Testing seven moments of three qubits

X, Y, Z are Pauli matrices. Does any state have these means?
  (a) ⟨X₃⟩ = −0.1, ⟨Z₁⟩ = 0.1, ⟨Z₂⟩ = 0.1, ⟨Z₃⟩ = −0.5, ⟨Z₁X₃⟩ = 0.8, ⟨Z₁Z₂⟩ = −0.5, ⟨Z₂X₃⟩ = 0
  (b) ⟨X₃⟩ = 0, ⟨Z₁⟩ = −0.2, ⟨Z₂⟩ = 0, ⟨Z₃⟩ = −1, ⟨Z₁X₃⟩ = −0.3, ⟨Z₁Z₂⟩ = −0.6, ⟨Z₂X₃⟩ = 0.1
  (c) ⟨X₃⟩ = −0.3, ⟨Z₁⟩ = 0.1, ⟨Z₂⟩ = −0.8, ⟨Z₃⟩ = −0.5, ⟨Z₁X₃⟩ = −0.5, ⟨Z₁Z₂⟩ = −0.6, ⟨Z₂X₃⟩ = 0.2
  (d) ⟨X₃⟩ = 0.8, ⟨Z₁⟩ = −0.3, ⟨Z₂⟩ = 0.2, ⟨Z₃⟩ = 0.6, ⟨Z₁X₃⟩ = −0.4, ⟨Z₁Z₂⟩ = −0.4, ⟨Z₂X₃⟩ = 0

(a) For A = x₁ + x₂·Z₁ + x₃·Z₂ + x₄·X₃ + x₅·iY₃ with real x, every state has ⟨A†A⟩ = xᵀMx ≥ 0. Here Mᵢⱼ is the real part of ⟨Oᵢ†Oⱼ⟩, for the operators O in A:
  M₁₁ = 1; M₁₂ = ⟨Z₁⟩; M₁₃ = ⟨Z₂⟩; M₁₄ = ⟨X₃⟩; M₁₅ = 0
  M₂₂ = 1; M₂₃ = ⟨Z₁Z₂⟩; M₂₄ = ⟨Z₁X₃⟩; M₂₅ = 0
  M₃₃ = 1; M₃₄ = ⟨Z₂X₃⟩; M₃₅ = 0
  M₄₄ = 1; M₄₅ = −⟨Z₃⟩
  M₅₅ = 1
With the given numbers, M = [[1, 0.1, 0.1, −0.1, 0], [0.1, 1, −0.5, 0.8, 0], [0.1, −0.5, 1, 0, 0], [−0.1, 0.8, 0, 1, 0.5], [0, 0, 0, 0.5, 1]]. No principal 2 × 2 minor is negative. Completing squares,
  10xᵀMx = (5/2)(x₄ + 2x₅)² + (1/10)(x₁ − 5x₂ + 10x₃)² + (1/30)(3x₁ + 15x₂ + 16x₄)² + (1/240)(48x₁ − 13x₄)² − (139/80)x₄².

The squared forms are independent, so a negative coefficient makes xᵀMx negative for some x, and no state has these means. For example, A = 2Z₁ + Z₂ − 2X₃ + iY₃ demands 10 + 4⟨Z₁Z₂⟩ − 8⟨Z₁X₃⟩ − 4⟨Z₂X₃⟩ + 4⟨Z₃⟩ ≥ 0, but 10 + 4·(−0.5) − 8·0.8 + 4·(−0.5) = −0.4.

(b) With the given numbers, M = [[1, −0.2, 0, 0, 0], [−0.2, 1, −0.6, −0.3, 0], [0, −0.6, 1, 0.1, 0], [0, −0.3, 0.1, 1, 1], [0, 0, 0, 1, 1]]. Completing squares,
  10xᵀMx = 10(x₄ + x₅)² + (2/5)(5x₁ − x₂)² + (1/10)(−6x₂ + 10x₃ + x₄)² + (6/25)(5x₂ − 2x₄)² − (53/50)x₄².

No state has these means: A = Z₁ + 2X₃ − 2iY₃ demands 9 + 4⟨Z₁X₃⟩ + 8⟨Z₃⟩ ≥ 0, but 9 + 4·(−0.3) + 8·(−1) = −0.2.

(c) With the given numbers, M = [[1, 0.1, −0.8, −0.3, 0], [0.1, 1, −0.6, −0.5, 0], [−0.8, −0.6, 1, 0.2, 0], [−0.3, −0.5, 0.2, 1, 0.5], [0, 0, 0, 0.5, 1]]. Completing squares,
  10xᵀMx = (5/2)(x₄ + 2x₅)² + (2/5)(−4x₁ − 3x₂ + 5x₃ + x₄)² + (1/90)(18x₁ − 19x₂ − 7x₄)² + (1/774)(43x₂ − 95x₄)² − (439/86)x₄².

No state has these means: A = 3 + 2Z₁ + 3Z₂ + 2X₃ − iY₃ demands 27 + 12⟨Z₁⟩ + 18⟨Z₂⟩ + 12⟨X₃⟩ + 12⟨Z₁Z₂⟩ + 8⟨Z₁X₃⟩ + 12⟨Z₂X₃⟩ + 4⟨Z₃⟩ ≥ 0, but 27 + 12·0.1 + 18·(−0.8) + 12·(−0.3) + 12·(−0.6) + 8·(−0.5) + 12·0.2 + 4·(−0.5) = −0.6.

(d) With the given numbers, M = [[1, −0.3, 0.2, 0.8, 0], [−0.3, 1, −0.4, −0.4, 0], [0.2, −0.4, 1, 0, 0], [0.8, −0.4, 0, 1, −0.6], [0, 0, 0, −0.6, 1]]. Completing squares,
  10xᵀMx = (2/5)(−3x₄ + 5x₅)² + (2/5)(x₁ − 2x₂ + 5x₃)² + (1/10)(10x₁ − 5x₂ + 8x₄)² + (1/590)(28x₁ + 59x₂)² − (102/59)x₁².

No state has these means: A = 2 − Z₁ − Z₂ − 3X₃ − 2iY₃ demands 19 − 4⟨Z₁⟩ − 4⟨Z₂⟩ − 12⟨X₃⟩ + 2⟨Z₁Z₂⟩ + 6⟨Z₁X₃⟩ + 6⟨Z₂X₃⟩ − 12⟨Z₃⟩ ≥ 0, but 19 − 4·(−0.3) − 4·0.2 − 12·0.8 + 2·(−0.4) + 6·(−0.4) − 12·0.6 = −0.6.